Covering a molecule with small reduced density matrices: 9 electrons in 8 orbitals of Si₃⁻ as a straight chain with spacing 2.10 Å

Si₃⁻, as a straight chain with spacing 2.10 Å. It lies along z. We keep 9 electrons in 8 atom-centred combinations of ROHF/def2-SVP orbitals of the doublet, and freeze the other 34. They are 1 = sp(Si1), 2 = sp(Si3), 3 = px(Si1), 4 = px(Si2), 5 = px(Si3), 6 = py(Si1), 7 = py(Si2), 8 = py(Si3).

H = Σ h_pq E_pq + ½ Σ (pq|rs)(E_pq E_rs − δ_qr E_ps), where E_pq = a_p†a_q + b_p†b_q, and a and b annihilate up and down electrons. Our bounds are for this finite model, defined by these rounded integrals, with h_pq = h_qp, (pq|rs) = (qp|rs) = (rs|pq) and all others zero. Repulsion integrals under 2 were replaced by their mean field. All energies are in millihartree.
h11 = −1858, h22 = −1858, h33 = −1698, h44 = −1781, h55 = −1698, h66 = −1703, h77 = −1779, h88 = −1703, h12 = −29, h34 = −64, h35 = 9, h45 = −64, h67 = −65, h68 = 16, h78 = −65
(11|11) = 423, (11|22) = 100, (11|33) = 344, (11|44) = 183, (11|55) = 111, (11|66) = 358, (11|77) = 183, (11|88) = 109, (22|22) = 423, (22|33) = 111, (22|44) = 183, (22|55) = 344, (22|66) = 109, (22|77) = 183, (22|88) = 358, (33|33) = 359, (33|44) = 216, (33|55) = 125, (33|66) = 327, (33|77) = 209, (33|88) = 121, (44|44) = 379, (44|55) = 216, (44|66) = 206, (44|77) = 333, (44|88) = 206, (55|55) = 359, (55|66) = 121, (55|77) = 209, (55|88) = 327, (66|66) = 381, (66|77) = 212, (66|88) = 119, (77|77) = 374, (77|88) = 212, (88|88) = 381
(13|13) = 62, (14|14) = 2, (16|16) = 68, (17|17) = 2, (24|24) = 2, (25|25) = 62, (27|27) = 2, (28|28) = 68, (34|34) = 5, (36|36) = 21, (45|45) = 5, (47|47) = 22, (58|58) = 21, (67|67) = 4, (78|78) = 4
(11|34) = −6, (11|35) = 6, (11|45) = −6, (11|67) = −10, (11|78) = −2, (22|34) = −6, (22|35) = 6, (22|45) = −6, (22|67) = −2, (22|78) = −10, (33|12) = 3, (33|34) = 4, (33|35) = 3, (33|45) = −7, (33|78) = −2, (44|12) = 5, (44|35) = −5, (55|12) = 3, (55|34) = −7, (55|35) = 3, (55|45) = 4, (55|67) = −2, (66|12) = 2, (66|34) = 2, (66|35) = 3, (66|45) = −7, (66|67) = −2, (66|78) = −3, (77|12) = 5, (77|35) = −4, (88|12) = 2, (88|34) = −7, (88|35) = 3, (88|45) = 2, (88|67) = −3, (88|78) = −2
(13|14) = −8, (13|15) = 3, (13|23) = 2, (13|25) = 2, (15|25) = 2, (16|17) = −9, (16|26) = 2, (16|28) = 2, (18|28) = 2, (23|25) = 3, (24|25) = −8, (27|28) = −9, (34|45) = −2, (34|67) = 3, (36|47) = 3, (45|78) = 3, (47|58) = 3

We want to raise a lower bound on the energy E of the lowest doublet by treating small clusters of orbitals exactly. Which clusters should they be, and how much does it matter that they agree where they overlap? The variational 2-RDM (two-electron reduced density matrix) lower bound, or bootstrap, is a semidefinite program. Its unknowns are the one- and two-body moments (expectation values), and it minimizes ⟨H⟩ under conditions that the true state meets. The moments that it finds, the minimizer, need not be those of any state. They can be taken real, and averaged over spin rotations and the changes of orbitals' signs that leave H unchanged. For an open shell, averaging over rotations makes the program smaller but the bound weaker. We start with the sum rules ⟨N⟩ = 9, ⟨E_pq N⟩ = 9⟨E_pq⟩ and ⟨S²⟩ = ¾, and with ⟨O†O⟩ ≥ 0 for every O that removes two electrons (the P condition), adds two (Q) or moves one (G). At each step we try several further conditions, and keep the cheapest that gains at least three quarters as much as the best.

For orbital 1, say, n1 = E11, q1 = n1 − 1, S1 is its spin, and z1 and s1 project on zero and single occupation. A configuration lists the number of electrons in each orbital. The upper bound comes from a truncated configuration-interaction (CI) trial state, here multireference CISD (up to two electrons moved from 22111110, 22111011 or 22111020), at −9037.513. Its main configurations, with their weights rounded down, are 22111110 14.8%, 22111011 14.8%, 22111020 13.5%, 22111101 8.9%, 22021110 4.3%, 22120011 4.3%. We build several such states with the help of full CI, which is affordable here, and pick one with a small error. Full CI also guides the search, by showing how much is left to gain. Numbers are computed in floating point unless they are called proved. Proved bounds are rounded outwards. Unproved energies and gains can be off by 1 in their last digit, as we round them so that they add up. Working uses the printed numbers, an expectation value given without working uses the unrounded moments, and a 0 may be a small number rounded.

Step 1. P, Q and G give −9071.822, which leaves a gap of 34.309. We show a few of the moments, rounded, in units of 10⁻³. We mostly pick ones that differ a lot from the trial state's, or that a test below depends on.
moment | meaning | trial state | minimizer
q3 | excess electrons in px(Si1) | −20 | −206
q5 | excess electrons in px(Si3) | −20 | −206
S3·S4 | spin correlation of px(Si1) and px(Si2) | −269 | −289
S3·S5 | spin correlation of px(Si1) and px(Si3) | 132 | 35
S6·S8 | spin correlation of py(Si1) and py(Si3) | −122 | −2
E86 | an electron from py(Si1) to py(Si3) | 385 | 181
E31² | a pair from sp(Si1) to px(Si1) | −21 | −104
Against the trial state, the minimizer changes the terms of H that move no electrons by −16.85. Among the others, it saves most on moving an electron from py(Si1) to py(Si3) (−6.53), then a pair from sp(Si1) to px(Si1) (−5.13), then a pair from sp(Si3) to px(Si3) (−5.13).

Erdahl's T1 condition is ⟨O†O + OO†⟩ ≥ 0 for any sum O of products of three annihilators. The three-body terms cancel. T2 is like T1, but for products of a creator followed by two annihilators. The negative eigenvalues of the whole T1 matrix, over spin orbitals, add up to −1591 in those units, with most weight on products of the orbitals 678 (9%), 345 (9%), 357 (3%) and 378 (3%). Those of T2 add up to −4553, led by 7†67 (2%), 7†78 (2%), 4†34 (1%) and 4†45 (1%).

To find the numbered tests, we scan thousands of simple inequalities at the minimizer, and pick a few that it breaks, favouring short ones with a large estimated gain.

(1) X = −q3 − q4 − q5, or 3 less the electrons in px(Si1), px(Si2) and px(Si3), takes integer values, so X² ≥ X.
⟨X⟩ = ⟨−q3 − q4 − q5⟩ = −(−206) − 37 − (−206) = 375
⟨X²⟩ = ⟨3 − s3 − s4 − s5 + 2 q3q4 + 2 q3q5 + 2 q4q5⟩ = 3000 − 685 − 632 − 685 + 2(−200) + 2(14) + 2(−200) = 226
⟨½X(X − 1)⟩ = ½(226) − ½(375) = −74.5, which is impossible. The trial state gives 8.2.

(2) An odd number of electrons in px(Si1), px(Si2) and px(Si3) leaves a net spin. With Y = q3 + q4 + q5 and T = S3 + S4 + S5, Y + 2Tz is odd, so its square is at least 1, and averaging over rotations gives 3Y² + 4T² ≥ 3.
⟨Y²⟩ = ⟨3 − s3 − s4 − s5 + 2 q3q4 + 2 q3q5 + 2 q4q5⟩ = 3000 − 685 − 632 − 685 + 2(−200) + 2(14) + 2(−200) = 226
⟨T²⟩ = ⟨¾ s3 + ¾ s4 + ¾ s5 + 2 S3·S4 + 2 S3·S5 + 2 S4·S5⟩ = ¾(685) + ¾(632) + ¾(685) + 2(−289) + 2(35) + 2(−289) = 415.5
⟨3Y² + 4T² − 3⟩ = 3(226) + 4(415.5) − 3000 = −660, which is impossible. The trial state gives 52.

We can ask that a few orbitals have a positive reduced density matrix, with only the electron numbers and spins that the other orbitals can complete. Its higher moments are new unknowns, shared with any other condition on those orbitals.
A condition's cost is its number of Lagrange multipliers: one for an equation or inequality, and r(r + 1)/2 for each spin block with r rows, which makes 6304 for P, Q and G. Its least eigenvalue is that of its matrix at the current minimizer, in the moments' units, with a row for each distinct product of operators. Its gain is the rise in the bound when we add it and solve again. A density matrix has a row for each allowed state. Higher moments are chosen to make the least eigenvalue as large as possible, even where kept conditions share them.
We rank the small sets of orbitals by an estimate of their gain, and try the leading ones and a few others. Once we have kept two sets of four orbitals, we rank only sets of three, and try a set of four only if a test points to it or it was a runner-up in the last step.
condition | cost | least eigenvalue | gain
density matrix of {1,2,7} | 105 | −0.15 | 0.029
density matrix of {2,5,8} | 105 | −0.55 | 0.692
density matrix of {3,4,5} | 105 | −2.7 | 3.034
density matrix of {6,7,8} | 105 | −2.2 | 2.932
density matrix of {3,4,5,6} | 944 | −0.68 | 4.090
density matrix of {3,4,5,8} | 944 | −0.68 | 4.090
We keep the density matrix of {3,4,5,6}, and the gap falls to 30.219.

T2′ extends T2 by letting each of its two squares add its own single annihilators, on any of the same orbitals, to O. Braces limit O to some orbitals. Doublet or quartet limits O to that spin. An independent density matrix keeps its higher moments to itself, which matters only if it has two or more orbitals in common with another. Three-positivity is ⟨O†O⟩ ≥ 0 for every O with terms of degree one and three, with the three-body moments as new unknowns.
How much of that density matrix was needed? Each of these follows from it, and is tried in its place.
condition | cost | least eigenvalue | gain | part of its gain
T1 on {3,4,5,6} | 220 | −41 | 1.791 | 44%
quartet T2 on {3,4,5,6} | 300 | −23 | 1.381 | 34%
density matrices of {3,4,5}, {3,4,6}, {3,5,6} and {4,5,6} | 420 | −2.7 | 3.034 | 74%
independent density matrices of {3,4,5}, {3,4,6}, {3,5,6} and {4,5,6} | 420 | – | 3.034 | 74%
T2′ on {3,4,5,6} | 2928 | −23 | 1.775 | 43%
T1 on {3,4,5,6} plus T2′ on {3,4,5,6} | 3148 | – | 2.727 | 67%
three-positivity on {3,4,5,6} | 5732 | −21 | 3.422 | 84%

Step 2.
moment | meaning | trial state | minimizer
q3 | excess electrons in px(Si1) | −20 | −161
q5 | excess electrons in px(Si3) | −20 | −156
s6 | py(Si1) singly occupied | 447 | 593
q6q8 | excess electrons in py(Si1) times excess electrons in py(Si3) | 193 | 81
E61² | a pair from sp(Si1) to py(Si1) | −60 | −155

(3) X = −q6 − q7 − q8, or 3 less the electrons in py(Si1), py(Si2) and py(Si3), takes integer values, so X² ≥ X.
⟨X⟩ = ⟨−q6 − q7 − q8⟩ = −(−329) − 44 − (−335) = 620
⟨X²⟩ = ⟨3 − s6 − s7 − s8 + 2 q6q7 + 2 q6q8 + 2 q7q8⟩ = 3000 − 593 − 634 − 584 + 2(−199) + 2(81) + 2(−208) = 537
⟨½X(X − 1)⟩ = ½(537) − ½(620) = −41.5, which is impossible. The trial state gives 8.

(4) An odd number of electrons in py(Si1), py(Si2) and py(Si3) leaves a net spin. With Y = q6 + q7 + q8 and T = S6 + S7 + S8, Y + 2Tz is odd, so 3Y² + 4T² ≥ 3.
⟨Y²⟩ = ⟨3 − s6 − s7 − s8 + 2 q6q7 + 2 q6q8 + 2 q7q8⟩ = 3000 − 593 − 634 − 584 + 2(−199) + 2(81) + 2(−208) = 537
⟨T²⟩ = ⟨¾ s6 + ¾ s7 + ¾ s8 + 2 S6·S7 + 2 S6·S8 + 2 S7·S8⟩ = ¾(593) + ¾(634) + ¾(584) + 2(−286) + 2(−36) + 2(−269) ≈ 176
⟨3Y² + 4T² − 3⟩ = 3(537) + 4(176) − 3000 = −685, which is impossible. The trial state gives 51.

condition | cost | least eigenvalue | gain if independent | gain
density matrix of {1,3,6} | 105 | −0.36 | 0.932 | 1.996
density matrix of {2,5,8} | 105 | −0.41 | – | 0.821
density matrix of {3,6,8} | 105 | 0.55 | 0.000 | 0.000
density matrix of {6,7,8} | 105 | −1.8 | – | 2.965
density matrix of {3,6,7,8} | 944 | −0.51 | 4.525 | 4.602
density matrix of {5,6,7,8} | 944 | −0.51 | 4.691 | 4.706
We keep the density matrix of {5,6,7,8}, and the gap falls to 25.513.

Step 3.
moment | meaning | trial state | minimizer
q3 | excess electrons in px(Si1) | −20 | −120
z1 | sp(Si1) empty | 4 | 23
S1·S3 | spin correlation of sp(Si1) and px(Si1) | 0 | 5
S6·S8 | spin correlation of py(Si1) and py(Si3) | −122 | −48
E61² | a pair from sp(Si1) to py(Si1) | −60 | −155

The negative eigenvalues of T1 add up to −875, led by 136 (4%), 567 (3%), 456 (3%) and 258 (3%). Those of T2 add up to −2993, led by 1†12 (1%), 2†12 (1%), 3†67 (1%) and 8†45 (1%).

(5) The spin of px(Si1) can couple to sp(Si1) only while that holds one electron, and S1·S3 is −¾ in a singlet and ¼ in a triplet. So S1·S3 ≤ ¼ s1.
⟨¼ s1 − S1·S3⟩ = ¼(1) − 5 = −4.75, which is impossible. The trial state gives 0.

condition | cost | least eigenvalue | gain if independent | gain
density matrix of {1,3} | 15 | −2.2 | – | 0.238
density matrix of {1,2,3} | 105 | −0.57 | – | 0.286
density matrix of {1,3,5} | 105 | −0.56 | 0.270 | 0.273
density matrix of {1,3,6} | 105 | −0.54 | 0.936 | 1.758
density matrix of {2,4,5} | 105 | −0.53 | 0.327 | 0.384
density matrix of {2,5,8} | 105 | −0.52 | 0.875 | 1.395
The last addition has raised the gain of the density matrix of {2,5,8} from 0.821 to 1.395. We keep the density matrix of {1,3,6}, and the gap falls to 23.755.

Step 4.
moment | meaning | trial state | minimizer
q3 | excess electrons in px(Si1) | −20 | −124
z2 | sp(Si3) empty | 4 | 22
S2·S5 | spin correlation of sp(Si3) and px(Si3) | 0 | 4
S6·S8 | spin correlation of py(Si1) and py(Si3) | −122 | −47
E82² | a pair from sp(Si3) to py(Si3) | −60 | −152
Against the trial state, the minimizer changes the terms of H that move no electrons by −7.09. Among the others, it saves most on moving a pair from sp(Si3) to py(Si3) (−6.22), then a pair from sp(Si1) to py(Si1) (−5.38), then an electron from py(Si1) to py(Si3) (−4.00).

(6) W = S2·S6 − 3 S2·S5 vanishes unless sp(Si3) has an unpaired electron. If only orbital 6 has one too, W ≥ −¾, and if only 5 has, W ≥ −¾. If both have, W is −½ in the quartet and ½ ± ½√13 in the doublets. So, rounding down, W ≥ −(11/8) s2.
⟨(11/8) s2 + S2·S6 − 3 S2·S5⟩ = (11/8)(1) + (−3) − 3(4) ≈ −13.6, which is impossible. The trial state gives 0.

condition | cost | least eigenvalue | gain if independent | gain
density matrix of {1,2,5} | 105 | −0.55 | – | 0.230
density matrix of {1,4,5} | 105 | −0.06 | 0.003 | 0.003
density matrix of {2,4,5} | 105 | −0.52 | 0.250 | 0.283
density matrix of {2,5,6} | 105 | −0.49 | 0.169 | 0.169
density matrix of {2,5,8} | 105 | −0.49 | 0.789 | 1.195
We keep the density matrix of {2,5,8}, and the gap falls to 22.560.

In one more step we solve with 6 conditions, but the one that we would keep narrows the gap by only 3%. We stop without it.

These four additions cost 2098. Leaving out each addition in turn would lose 5.365, 4.896, 1.558 and 1.195. For comparison, P, Q and G would leave 22.354 with all of T1 at a cost of 15792, or 11.557 with all of T2′ at a cost of 164856.

For the member of the multiplet with Sz = S, which S₊ annihilates, instead of the average over rotations, P, Q and G alone would cost 18200 and leave an energy gap of 27.025.

For the conditions that we kept, the Lagrange multipliers write H as a constant plus terms with nonnegative expectation values (a sum-of-squares certificate, too long to print). Rounding them and the trial state, checking in exact arithmetic and rounding the result outwards proves −9060.074 ≤ E ≤ −9037.512.
Evaluating the certificate in the trial state shows where the remaining gap is, rounded so as to add up: 2.248 in P, 4.616 in Q, 8.176 in G, 1.790 in the density matrix of {3,4,5,6}, 1.173 in the density matrix of {5,6,7,8}, 2.489 in the density matrix of {1,3,6} and 2.068 in the density matrix of {2,5,8}. Full CI gives −9045.201, so 7.688 of the gap is the trial state's own error.